Boundary terms in a cluster bound for the Kondo lattice model on the comb at n = 1

Spin-½ electrons move on an infinite one-dimensional lattice with sites A and B in each cell. Each site i also has a localized spin ½, labelled i′. Each cell's bonds, with the far end's cell offset in brackets, are of two types:
  α (backbone): A–A(1)
  β (teeth): A–B
Coordination numbers are 3 for A, and 1 for B.

  H = −Σ_bonds t T_ij + Σ_sites J_K S_i·S_i′,

with T_ij = Σ_σ (c†_iσ c_jσ + h.c.) and S_i the spin at i. Here t = 1 and J_K = −4. There is n = 1 electron per site, and e is the ground-state energy per site.

Take the cluster A0 B0 A1 A2, with sites numbered 1 to 4 in that order. Sites are named by position, so B1 is site B of cell 1. Which equalities between the means of equivalent operators raise its lower bound on e most, once the weights of H's own terms are optimized?

Bounds are rounded outwards (lower ones down, upper ones up). Gaps and percentages come from the printed numbers.

Averaging a ground state over the lattice's symmetries keeps its energy and gives equivalent terms equal means. So if a cluster operator h has the same total coefficient, for each type of term, as one cell of H, then 2e = ⟨h⟩, which is at least the lowest level λ of h over all sectors of particle number and Sᶻ. Particle–hole symmetry makes a chemical potential unnecessary. A cluster's means refer to the lowest state of h, or to a mixture if there are several. The cluster has the bonds α 13 34, β 12. Equal weights give
  h = −0.5(T_13 + T_34) − T_12 − (4/3)(S_1·S_1′ + S_3·S_3′ + S_4·S_4′) − 4 S_2·S_2′,
and e ≥ −2.0061. The largest sector has 346 states. Some of the means that should agree are (uncertified)
  S_1·S_1′ 0.144, S_3·S_3′ 0.147, S_4·S_4′ 0.161;
  T_13 0.629, T_34 1.627.
The optimized weights round to
  h = −0.83 T_13 − 0.17 T_34 − T_12 − 3.13 S_1·S_1′ − 0.87 S_3·S_3′ − 4 S_2·S_2′.
With 0, 1, 2, … electrons the lowest levels are about 0.00, −2.08, −3.34, −3.72, −3.787, −3.72, −3.34, −2.08, 0.00. The proved minimum gives e ≥ −3.7869/2 ≥ −1.8935. A separate certificate, not shown, has less rounded coefficients, and its own minimum over all particle numbers gives −1.8934.

Upper bounds come from trial states. Uncorrelated sites, filled at random so as to minimize just the on-site terms, have energy −1. A Fermi sea among frozen local spins (hardly any net spin) gives e ≤ −1.6409. Matrix-product states of bond dimension 16, 40 and 100 give e ≤ −1.6848, −1.6919 and −1.6929. A gap is the distance from a lower bound to −1.6929, relative to the energy −1 + 1.6929 = 0.6929 gained over the uncorrelated sites.

If operators F and G are equivalent in the lattice, a multiple of F − G may be added to h, and the best one forces ⟨F⟩ = ⟨G⟩. We write q_i = n_i − 1 and X_ij = Σ_σ (c†_iσ c_jσ + h.c.)(n_i,−σ − ½). For the five types of operator whose means disagree most, among simple ones on up to three orbitals, imposing just the most violated relation gives
  q_1² T_34 − q_4² T_13, with mean 0.223: e ≥ −1.8872;
  S_1·S_3′ − S_3′·S_4, with mean 0.184: e ≥ −1.8854;
  q_1² − q_4², with mean 0.169: e ≥ −1.8869;
  S_1′·S_4 − S_1·S_4′, with mean 0.109: e ≥ −1.8868;
  q_4² S_1·S_3′ − q_1² S_3′·S_4, with mean 0.094: e ≥ −1.8838.
Each step below makes such trials and keeps the best, reoptimizing all coefficients. An arrow is a translation, and ~ another symmetry.
step | F | G | their sites | ⟨F⟩, ⟨G⟩ before | both after | lower bound | its rise as a share of the starting gap
1 | q_4² S_1·S_3′ | q_1² S_3′·S_4 | A2 A0 A1 ~ A0 A1 A2 | −0.022, −0.116 | −0.057 | −1.8838 | 4.8%
2 | S_1′·S_4 | S_1·S_4′ | A0 A2 ~ A0 A2 | 0.143, 0.084 | 0.120 | −1.8817 | 1.0%
3 | S_1·S_3′ | S_1′·S_3 | A0 A1 ~ A0 A1 | −0.160, −0.197 | −0.174 | −1.8802 | 0.7%
4 | S_1·S_3′ | S_3·S_4′ | A0 A1 → A1 A2 | −0.174, −0.205 | −0.181 | −1.8796 | 0.3%
5 | S_1·S_3 | S_3·S_4 | A0 A1 → A1 A2 | −0.203, −0.224 | −0.207 | −1.8791 | 0.2%
6 | X_41 | X_14 | A2 A0 ~ A0 A2 | 0.077, 0.063 | 0.067 | −1.8789 | 0.1%
7 | S_1′·S_3 | S_3′·S_4 | A0 A1 → A1 A2 | −0.178, −0.196 | −0.180 | −1.8785 | 0.2%
8 | q_4² S_3·S_4′ | q_1² S_1′·S_3 | A2 A1 ~ A0 A1 | −0.029, −0.036 | −0.036 | −1.8784 | 0.05%
9 | q_4² S_1′·S_3 | q_1² S_3·S_4′ | A2 A0 A1 ~ A0 A1 A2 | −0.038, −0.045 | −0.043 | −1.8782 | 0.1%

At step 2 the largest mismatch, 0.077 between q_4² S_3′·S_4′ and q_3² S_3′·S_4′, would have gained 0.0005, against 0.0021 for the one kept.

Optimizing the weights of H's terms imposes 3 relations and gives −1.8934. Whole families (on any orbitals, primed or not), with P_ij = c†_i↑ c†_i↓ c_j↓ c_j↑ + h.c., Y_ij = Σ_σ (c†_iσ c_jσ + h.c.)(n_i,−σ − n_j,−σ)² and S_ij = ½ c†_i σ c_j + h.c. (σ being the Pauli matrices), add to that:
family | more relations | lower bound | share of that gap closed
+ q_k² S_i·S_j | 17 | −1.8795 | 6.9%
+ S_i·S_j | 6 | −1.8796 | 6.9%
+ q_i² | 2 | −1.8867 | 3.3%
+ q_k² T_ij | 1 | −1.8872 | 3.1%
+ Y_ij | 1 | −1.8874 | 3.0%
+ q_i² q_j² | 1 | −1.8893 | 2.0%
+ X_ij | 1 | −1.8925 | 0.4%
+ S_k·S_ij | 1 | −1.8927 | 0.3%
+ P_ij | 1 | −1.8932 | 0.1%
+ q_i q_j | 1 | −1.8932 | 0.1%
+ the families on up to two orbitals together | 13 | −1.8785 | 7.4%
+ the families on up to three orbitals together | 32 | −1.8771 | 8.1%
The first eight families' largest mismatches at the optimized weights are q_4² S_1·S_3′ −0.022 against q_1² S_3′·S_4 −0.116; S_1·S_3′ −0.123 against S_3′·S_4 −0.307; q_1² 0.373 against q_4² 0.204; q_1² T_34 0.398 against q_4² T_13 0.175; Y_34 1.032 against Y_13 0.954; q_1² q_3² 0.207 against q_3² q_4² 0.164; X_41 0.103 against X_14 0.075; S_4′·S_14 −0.037 against S_1′·S_14 −0.062.
The last row took 1 s from a warm start, and the nine chosen relations reach 93% of its gain over their starting point.

The gap 0.1842 of the best bound splits among the terms of H by the difference of their uncertified means:
term | coefficient per site | mean in the bound | in the best trial state | part of the gap
S_i·S_i′ on A | −2 | 0.1433 | 0.1532 | −0.020
S_i·S_i′ on B | −2 | 0.1875 | 0.1897 | −0.004
T_ij on α bonds | −0.5 | 1.1715 | 0.7110 | 0.230
T_ij on β bonds | −0.5 | 1.2594 | 1.3033 | −0.022

Result: −1.8771 ≤ e ≤ −1.6929, a gap of 27%. The lower bound comes from adding the families on up to three orbitals together, by a separate certificate that is not shown. The best mean-field energy found, −1.6409, is too high by 0.0520 to 0.2362.